Freezing one spin at a time: a lower bound for a 14-site piece of the square lattice in the Hubbard model

The sites, with one orbital each, lie on a square grid:

 1   2
 3   4   5   6   7
     8   9  10  11
    12  13      14

The 18 nearest-neighbour bonds are 1–2, 3–4–5–6–7, 8–9–10–11, 12–13, 1–3, 2–4, 4–8, 5–9, 6–10, 7–11, 8–12, 9–13 and 11–14. The Hamiltonian is H = −t Σ hᵢⱼ + U Σ nᵢ↑nᵢ↓, where hᵢⱼ = Σσ (c†ᵢσ cⱼσ + h.c.) hops along a bond. Here t = 1 and U = 4, so energies are in units of t.

We bound E₀, the lowest energy of this finite lattice model with six electrons, from below using only 14×14 matrices.

Bounds are rounded outwards (lower ones down, upper ones up), unless marked “about”. Gaps and percentages come from the printed numbers.

The one-electron levels are ±2.895, ±2.164, ±1.786, ±1.104, ±0.570, ±0.449 and 0 (twice), so six free electrons close a shell below a gap of 0.682. Minimizing the one-body part and the interaction separately gives about −13.69. From above, the best determinant found, which breaks spin symmetry with |n↑ − n↓| up to 0.31, gives −11.019 and a Lanczos vector of spin 0 over 132,496 determinants gives E₀ ≤ −12.007, a correlation energy of 0.988.

Every multiplet has a state with three electrons of each spin. Write H = H↑ + H↓, where H↑ has the up spins' one-body terms and half of the interaction. The down electrons don't move in H↑ (a Falicov–Kimball model), so its minimum is found by freezing them on three sites, raising those by 2, and filling the lowest three levels. H↓ has the same minimum. There are 364 patterns, in 298 symmetry classes, and all were bounded in interval arithmetic in 0.02 s. These are the lowest eight and the highest two. A bond is cut if just one of its ends holds a frozen electron.

frozen on | equivalent patterns | bonds cut | moving electrons there | energy ≥
{12, 13, 14} | 1 | 3 | 0.09 | −6.4097
{5, 12, 14} | 1 | 6 | 0.13 | −6.3855
{7, 11, 14} | 1 | 2 | 0.09 | −6.3752
{5, 13, 14} | 1 | 6 | 0.13 | −6.3739
{1, 5, 14} | 1 | 6 | 0.13 | −6.3683
{5, 7, 14} | 1 | 6 | 0.14 | −6.3674
{1, 2, 14} | 2 | 3 | 0.10 | −6.3619
{2, 5, 14} | 2 | 6 | 0.14 | −6.3481
{4, 8, 9} | 1 | 7 | 0.34 | −5.7156
{1, 4, 9} | 1 | 10 | 0.38 | −5.6659

With {12, 13, 14} frozen, the filled levels are −2.809, −2.124 and −1.476, and the next is −0.750. Before rounding, the filled levels add up to the table's first energy, so E₀ ≥ 2×(−6.4097) = −12.8194. That closes 52% of the distance from −13.69 to the upper bound and leaves 82% of the correlation energy.

Nothing yet makes the frozen and the moving electrons share one density, as the two spins do at Sᶻ = 0 in any multiplet. Adding Σ wᵢ(nᵢ↑ − nᵢ↓) to H↑ and subtracting it from H↓ leaves H unchanged, and keeps the halves mirror images. A moving electron now pays wᵢ and a frozen one −wᵢ. The table gives mean densities per spin and site for the pattern above, each rounded on its own, and tuned values of w, with w₁ = 0.

equivalent sites | frozen | moving | trial state | w
1 | 0 | 0.28 | 0.23 | 0
2, 3 | 0 | 0.24 | 0.22 | 0.01
4 | 0 | 0.32 | 0.28 | 0.17
5 | 0 | 0.19 | 0.16 | −0.05
6 | 0 | 0.24 | 0.22 | 0.03
7 | 0 | 0.25 | 0.19 | 0.01
8 | 0 | 0.27 | 0.23 | 0.04
9 | 0 | 0.37 | 0.27 | 0.15
10 | 0 | 0.24 | 0.21 | 0.07
11 | 0 | 0.28 | 0.25 | 0.04
12 | 1 | 0.03 | 0.21 | −0.02
13 | 1 | 0.04 | 0.21 | −0.04
14 | 1 | 0.02 | 0.08 | −0.19

lowest patterns now | bonds cut | filled levels' sum ≥ | Σw over the pattern | energy ≥
{7, 11, 14} | 2 | −6.2596 | −0.14 | −6.1196
{6, 8, 12} | 6 | −6.0687 | 0.05 | −6.1187
{5, 6, 7} | 4 | −6.1249 | −0.01 | −6.1149
{8, 12, 13} | 3 | −6.1344 | −0.02 | −6.1144
{9, 10, 11} | 6 | −5.8542 | 0.26 | −6.1142
{4, 7, 11} | 7 | −5.8941 | 0.22 | −6.1141

So E₀ ≥ 2×(−6.1196) = −12.2392, and the gap shrinks by 71%, to 24% of the correlation energy. For other U and electron numbers N the same steps give:

U | N | a lowest pattern at w = 0 | bonds cut | E₀ ≥ | with tuned w | E₀ ≤ (determinant)
−4 | 6 | {4, 9, 11} | 11 | −19.489 | −18.879 | −17.327
0.5 | 6 | {5, 12, 14} | 6 | −13.510 | −13.389 | −13.344
2 | 6 | {5, 12, 14} | 6 | −13.108 | −12.700 | −12.317
8 | 6 | {12, 13, 14} | 3 | −12.597 | −11.880 | −9.562
16 | 6 | {12, 13, 14} | 3 | −12.447 | −11.668 | −8.968
4 | 2 | {14} | 1 | −5.781 | −5.552 | −5.367
4 | 4 | {12, 14} | 3 | −9.948 | −9.507 | −8.885
4 | 8 | {2, 7, 13, 14} | 7 | −13.872 | −13.328 | −11.453
4 | 10 | {2, 7, 12, 13, 14} | 7 | −13.769 | −13.103 | −10.716
4 | 12 | {2, 3, 7, 10, 13, 14} | 12 | −12.713 | −11.969 | −9.395